A ground-state bootstrap for the cluster chain in a symmetry-breaking field

Each site n ∈ ℤ has a spin ½, with Pauli matrices Xₙ, Yₙ, Zₙ, and

H = Σₙ [−XₙZₙ₊₁Xₙ₊₂ − Xₙ − 0.25 Zₙ].

Without a trial state, bound ⟨XₙZₙ₊₁Xₙ₊₂⟩ and the energy per site, e, in every translation-invariant ground state.

Bounds are rounded outwards (lower ones down, upper ones up). Widths and percentages come from the printed bounds.

A ground state is stationary and no local operator A can lower its energy, so ⟨[H, A]⟩ = 0 and ⟨A†[H, A]⟩ ≥ 0. Here

[H, Xₙ] = 2i(−0.25Yₙ − Xₙ₋₁YₙXₙ₊₁),
[H, Yₙ] = 2i(0.25Xₙ − Zₙ − Xₙ₋₂Zₙ₋₁Zₙ + Xₙ₋₁XₙXₙ₊₁ − ZₙZₙ₊₁Xₙ₊₂),
[H, Zₙ] = 2i(Yₙ + Xₙ₋₂Zₙ₋₁Yₙ + YₙZₙ₊₁Xₙ₊₂).

A semidefinite program over locally translation-invariant density matrices on four spins gives only ⟨XₙZₙ₊₁Xₙ₊₂⟩ ≥ −1. Each line adds one equation, or the real part of one inequality, rescaled and with its strings translated to the origin. It was picked for its gain and brevity, from up to 12 violated ones tried at that step. Its value at the previous optimum and the program's new bound follow. Any last steps that gained almost nothing are left out.
- A = 2Y₁ + iZ₁: ⟨5X₁ + Z₁ − 4X₁Z₂ − 4Z₁X₂ + 14X₁Z₂X₃⟩ ≥ 4 (was −14.00), and now ⟨XₙZₙ₊₁Xₙ₊₂⟩ ≥ −0.192.
- A = 2X₂ + 2X₁X₂ + iX₁Y₂: ⟨8X₁ − 7Z₁ − 4X₁Z₂ − 16Z₁X₂ + 2Z₁Z₂ + 8X₁X₃ − 28X₁Z₂X₃⟩ ≤ −2 (was 28.34), and now ⟨XₙZₙ₊₁Xₙ₊₂⟩ ≥ 0.091.
- A = X₂ + 2iX₁Y₂ − 2X₁Z₂: ⟨12X₁ + 13Z₁ + 10X₁X₂ + 8X₁Z₂ + 2Y₁Y₂ − 40Z₁X₂ + 52X₁Z₂X₃ + 8X₁Z₂Z₃X₄⟩ ≥ 32 (was −2.47), and now ⟨XₙZₙ₊₁Xₙ₊₂⟩ ≥ 0.133.
- A = 2Y₁Y₂ − Z₁X₂ + iZ₁Y₂: ⟨20X₁ − 3Z₁ − 8X₁X₂ − 6X₁Z₂ + 24X₁Z₂X₃ − 8X₁Z₂Z₄ − 8X₁X₂Z₃X₄ + 4X₁Z₂X₃Z₄⟩ ≥ 7 (was −2.60), and now ⟨XₙZₙ₊₁Xₙ₊₂⟩ ≥ 0.161.

Starting afresh from ⟨XₙZₙ₊₁Xₙ₊₂⟩ ≤ 1:
- A = X₁Y₂X₃: ⟨4X₁ + X₁X₂X₃ − X₁Y₂Y₃ − 4X₁Z₂X₃ − Y₁Y₂X₃⟩ = 0 (was −4.00), and now ⟨XₙZₙ₊₁Xₙ₊₂⟩ ≤ 0.683.
- A = X₁Z₂Y₃X₄: ⟨4Z₁X₂ − 4X₁Y₂Y₃X₄ − X₁Z₂X₃X₄ + X₁Z₂Y₃Y₄ + 4X₁Z₂Z₃X₄ + Y₁Z₂Y₃X₄⟩ = 0 (was −1.02), and now ⟨XₙZₙ₊₁Xₙ₊₂⟩ ≤ 0.675.

Starting afresh from e ≤ 1.514:
- A = Y₁Y₂ + 2iZ₁Y₂ − Z₁Z₂: ⟨32X₁ + 3Z₁ − 16X₁X₂ − 18X₁Z₂ − 8Z₁X₂ + 36X₁Z₂X₃ + 4X₁Z₂X₄ + 4X₁Z₃X₄ − 8X₁X₂Z₃X₄ − 8X₁Z₂X₃X₄⟩ ≥ 16 (was −81.08), and now e ≤ 0.189.
- A = Y₂ + 2X₁Y₂ + 2iX₁Z₂: ⟨20X₁ + 13Z₁ + 16X₁X₂ + 4X₁Z₂ − 24Z₁X₂ + 60X₁Z₂X₃ − 16X₁Z₃X₄ + 16X₁X₂Z₃X₄⟩ ≥ 32 (was −9.83), and now e ≤ 0.038.
- A = X₁Y₂X₃: ⟨4X₁ + X₁X₂X₃ − X₁Y₂Y₃ − 4X₁Z₂X₃ − Y₁Y₂X₃⟩ = 0 (was −5.07), and now e ≤ −0.264.

The state may be averaged over complex conjugation and over the Pauli strings that commute with H, which settles many equations. With the remaining ones that fit the window (for single strings A within it), and the inequalities of all A on k adjacent spins, the bounds are as follows. Widths are those of e, relative to the estimate |e| ≈ 1.51218 from the trial state below.

spins | k | equations | ⟨XₙZₙ₊₁Xₙ₊₂⟩ | e | width / |e| | time
3 | 1 | 2 | 0.063 to 0.681 | −1.515 to −0.00001 | 100% | 0.04 s
4 | 2 | 8 | 0.446 to 0.675 | −1.514 to −0.911 | 40% | 0.2 s
5 | 3 | 36 | 0.66934 to 0.66962 | −1.51222 to −1.51207 | 0.0099% | 2 s
6 | 3 | 152 | 0.66950 to 0.66962 | −1.51222 to −1.51217 | 0.0033% | 32 s

A matrix-product state of bond dimension 8 has ⟨XₙZₙ₊₁Xₙ₊₂⟩ = 0.6695 and proves e ≤ −1.51218. On five spins:

conditions | ⟨XₙZₙ₊₁Xₙ₊₂⟩
equations only | −0.670 to 0.66962
equations, k = 1 | 0.082 to 0.66962
equations, k = 2 | 0.479 to 0.66962
equations, k = 3 | 0.66934 to 0.66962
e ≤ −1.51218 only | 0.6648 to 0.6744
equations, k = 3, e ≤ −1.51218 | 0.66950 to 0.66962

The interval from commutators, of width 0.00028, is 34 times narrower than the one from the trial energy, of width 0.0096. Without a trial state, the best bounds are 0.66950 ≤ ⟨XₙZₙ₊₁Xₙ₊₂⟩ ≤ 0.66962 and −1.51222 ≤ e ≤ −1.51217. They come from the first table's row for six spins. The programs' certificates are not printed.